Choosing moments to bound the energy of an icosahedron in the Hubbard model

The 12 sites have one orbital each, and the 30 bonds are 1–2–…–7, 8–9–10–11–12, 1–6, 1–8, 1–9, 1–12, 2–6, 2–7, 2–9, 3–7, 3–9, 3–10, 4–7, 4–10, 4–11, 5–7, 5–11, 5–12, 6–12, 8–10, 8–11 and 8–12. The Hamiltonian is H = −t Σ hᵢⱼ + U Σ nᵢ↑nᵢ↓, where hᵢⱼ = Σσ (c†ᵢσ cⱼσ + h.c.) hops along a bond. Here t = 1 and U = 4, so energies are in units of t.

E₀ is the lowest energy of this finite lattice model with 11 electrons. Which of 11 families of constraints raise a lower bound on it most?

Bounds are rounded outwards (lower ones down, upper ones up). Unless stated otherwise, gaps and percentages come from the printed numbers.

The one-electron levels are −5, −2.236 (three times), 1 (five times) and 2.236 (three times), so 11 free electrons leave an open shell, with three in the five orbitals at 1, at a total of −20.42. With the interaction, the best determinant found gives E₀ ≤ −11.655, and a Lanczos vector of spin 1/2 over 731,808 determinants gives E₀ ≤ −13.087. Their difference, 1.432, serves as the correlation energy.

A ground state chosen with total Sᶻ = ½ makes the matrix ⟨A†B⟩ positive semidefinite for A, B in any list of operators, and has ⟨A†(Σnᵢ − 11)⟩ = ⟨A†(Sᶻ − ½)⟩ = 0, so the least ⟨H⟩ under these conditions is a lower bound. The first list has 1, cᵢσ, nᵢ, nᵢ↑nᵢ↓, cᵢ↑cᵢ↓, the spins Sᵢ and their adjoints. Averaging over the 120 permutations of the sites that preserve H leaves 33 unknown moments, and the bound is −20.417, which up to rounding is no better than dropping the interaction. No state has the optimal moments found. They make site 1 empty, single and double with probabilities p₀ = 0.083, p₁ = 0.917 and p₂ = 0.000, for which Cauchy–Schwarz limits √(⟨h₁₂⟩² + ⟨h₁₆⟩² + ⟨h₁₈⟩² + ⟨h₁₉⟩² + ⟨h₁,₁₂⟩²) to √(8p₁)(√p₀ + √p₂) = 0.78, yet they have √(0.681² + 0.681² + 0.681² + 0.681² + 0.681²) = 1.52.

At site 1 the equations of motion are
  [c₁↑, H] = −c₂↑ − c₆↑ − c₈↑ − c₉↑ − c₁₂↑ + 4n₁↓c₁↑,
  [n₁↓c₁↑, H] = 4n₁↓c₁↑ − (n₁↓c₂↑ − S⁻₁c₂↓ + c†₂↓c₁↑c₁↓) − (n₁↓c₆↑ − S⁻₁c₆↓ + c†₆↓c₁↑c₁↓) − (n₁↓c₈↑ − S⁻₁c₈↓ + c†₈↓c₁↑c₁↓) − (n₁↓c₉↑ − S⁻₁c₉↓ + c†₉↓c₁↑c₁↓) − (n₁↓c₁₂↑ − S⁻₁c₁₂↓ + c†₁₂↓c₁↑c₁↓).
They suggest some of these 11 candidates, each taken together with adjoints, spin-rotated images and i ↔ j:
- Hubbard operators: nᵢ↓cᵢ↑ on the 12 sites
- bond hops: c†ᵢσ cⱼσ′ on the 30 bonds
- bond pairs: cᵢσ cⱼσ′ on the 30 bonds
- spin-dressed electrons: Sᶻᵢcⱼ↑ + S⁻ᵢcⱼ↓ on the 30 bonds
- charge-dressed electrons: nᵢcⱼ↑ on the 30 bonds
- pair-dressed holes: c†ⱼ↓cᵢ↑cᵢ↓ on the 30 bonds
- electron triples: cᵢ↑cᵢ↓cⱼ↑ on the 30 bonds
- distant spin dressings: Sᶻᵢcₖ↑ + S⁻ᵢcₖ↓ on the 30 pairs i, k two bonds apart
- two-site density matrices: ρ ⪰ 0 on the 30 bonds
- three-site density matrices: ρ ⪰ 0 on the 80 connected triples
- stationarity conditions: ⟨[H, A†B]⟩ = 0, true of any eigenstate, for A and B of the form cᵢ↑ or nᵢ↓cᵢ↑

Each round tries every candidate left. The table gives the share of the remaining gap that it closes, and the best is kept. A row ends when its family is kept. Nothing tried in round 5 reaches 2%, so we stop there. Figures for sets whose bounds aren't printed use unrounded values.

candidate | round 1 | round 2 | round 3 | round 4 | round 5
Hubbard operators | 63%
bond hops | 43% | 2% | 2% | <0.1% | 0.1%
bond pairs | 18% | 0% | 0% | 0% | 0%
spin-dressed electrons | 0% | 63%
charge-dressed electrons | 28% | 13% | 3% | 3%
pair-dressed holes | 12% | 1% | 0.4% | 0.2% | 1%
electron triples | 0% | 0% | 0% | 0% | 0%
distant spin dressings | 0% | 5% | 24%
two-site density matrices | 12% | 0% | 0% | 0% | 0%
three-site density matrices | 26% | 0% | 3% | 0% | 0%
stationarity conditions | 0% | 0% | 0% | 0% | 0%

round | added | moments | largest block | seconds for the kept set | E₀ ≥ | gap/correlation energy
1 | Hubbard operators | 45 | 8 | 0.1 | −15.768 | 187%
2 | spin-dressed electrons | 113 | 15 | 0.2 | −14.090 | 70%
3 | distant spin dressings | 236 | 24 | 0.7 | −13.846 | 53%
4 | charge-dressed electrons | 387 | 33 | 4.7 | −13.826 | 52%

The spin-dressed electrons work together with the Hubbard operators: they raise the bound by under 0.001 in round 1, but by 1.678 in round 2. Once the Hubbard operators are in, the gain from bond hops falls from 3.169 to 0.061. Leaving one family out of the final set multiplies its gap by 4.8 (Hubbard operators), 2.9 (spin-dressed electrons), 1.31 (distant spin dressings) and 1.03 (charge-dressed electrons).

Here are some uncertified moments of the optima found, beside the symmetry-averaged trial state's. Spin correlations are left out where the energy needn't fix them yet.

moment | round 1 | round 2 | round 4 | trial state
⟨n₁↑n₁↓⟩ | 0.076 | 0.094 | 0.100 | 0.113
⟨h₁₂⟩ | 0.647 | 0.619 | 0.621 | 0.617
⟨S₁·S₂⟩ | – | −0.157 | −0.100 | −0.083

The mean occupations per one-electron orbital, each rounded on its own, are:

level | round 1 | round 2 | round 4 | trial state
−5.000 | 1.982 | 1.901 | 1.932 | 1.931
−2.236 | 1.928 | 1.881 | 1.879 | 1.881
1.000 | 0.613 | 0.677 | 0.653 | 0.632
2.236 | 0.057 | 0.024 | 0.056 | 0.089

With the multipliers checked in interval arithmetic, the families kept give −13.826 ≤ E₀ ≤ −13.087. For other values of U, here is the bracket with the first list and Hubbard operators, and the share of it that one more family closes.

U | −8 | −2 | 1 | 2 | 8 | 16
E₀ ≤ | −49.733 | −26.460 | −18.213 | −16.264 | −9.257 | −6.529
E₀ ≥ | −53.123 | −27.823 | −19.031 | −17.816 | −12.878 | −9.839
bond hops | 0% | 0% | <0.1% | 1% | 2% | 0%
bond pairs | 0% | 0% | 0% | 0% | 0% | 0%
spin-dressed electrons | 7% | 14% | 70% | 68% | 56% | 50%
charge-dressed electrons | 30% | 32% | 19% | 15% | 10% | 6%
pair-dressed holes | 8% | 3% | 2% | 2% | 0.3% | 0.2%
electron triples | 0% | 0% | 0% | 0% | 0% | 0%
distant spin dressings | 3% | 4% | 10% | 7% | 6% | 11%
two-site density matrices | 0% | 0% | 0% | 0% | 0% | 0%
three-site density matrices | 1% | 0% | 0% | 0% | <0.1% | 1%
stationarity conditions | 0% | 0% | 0% | 0% | 0% | 0%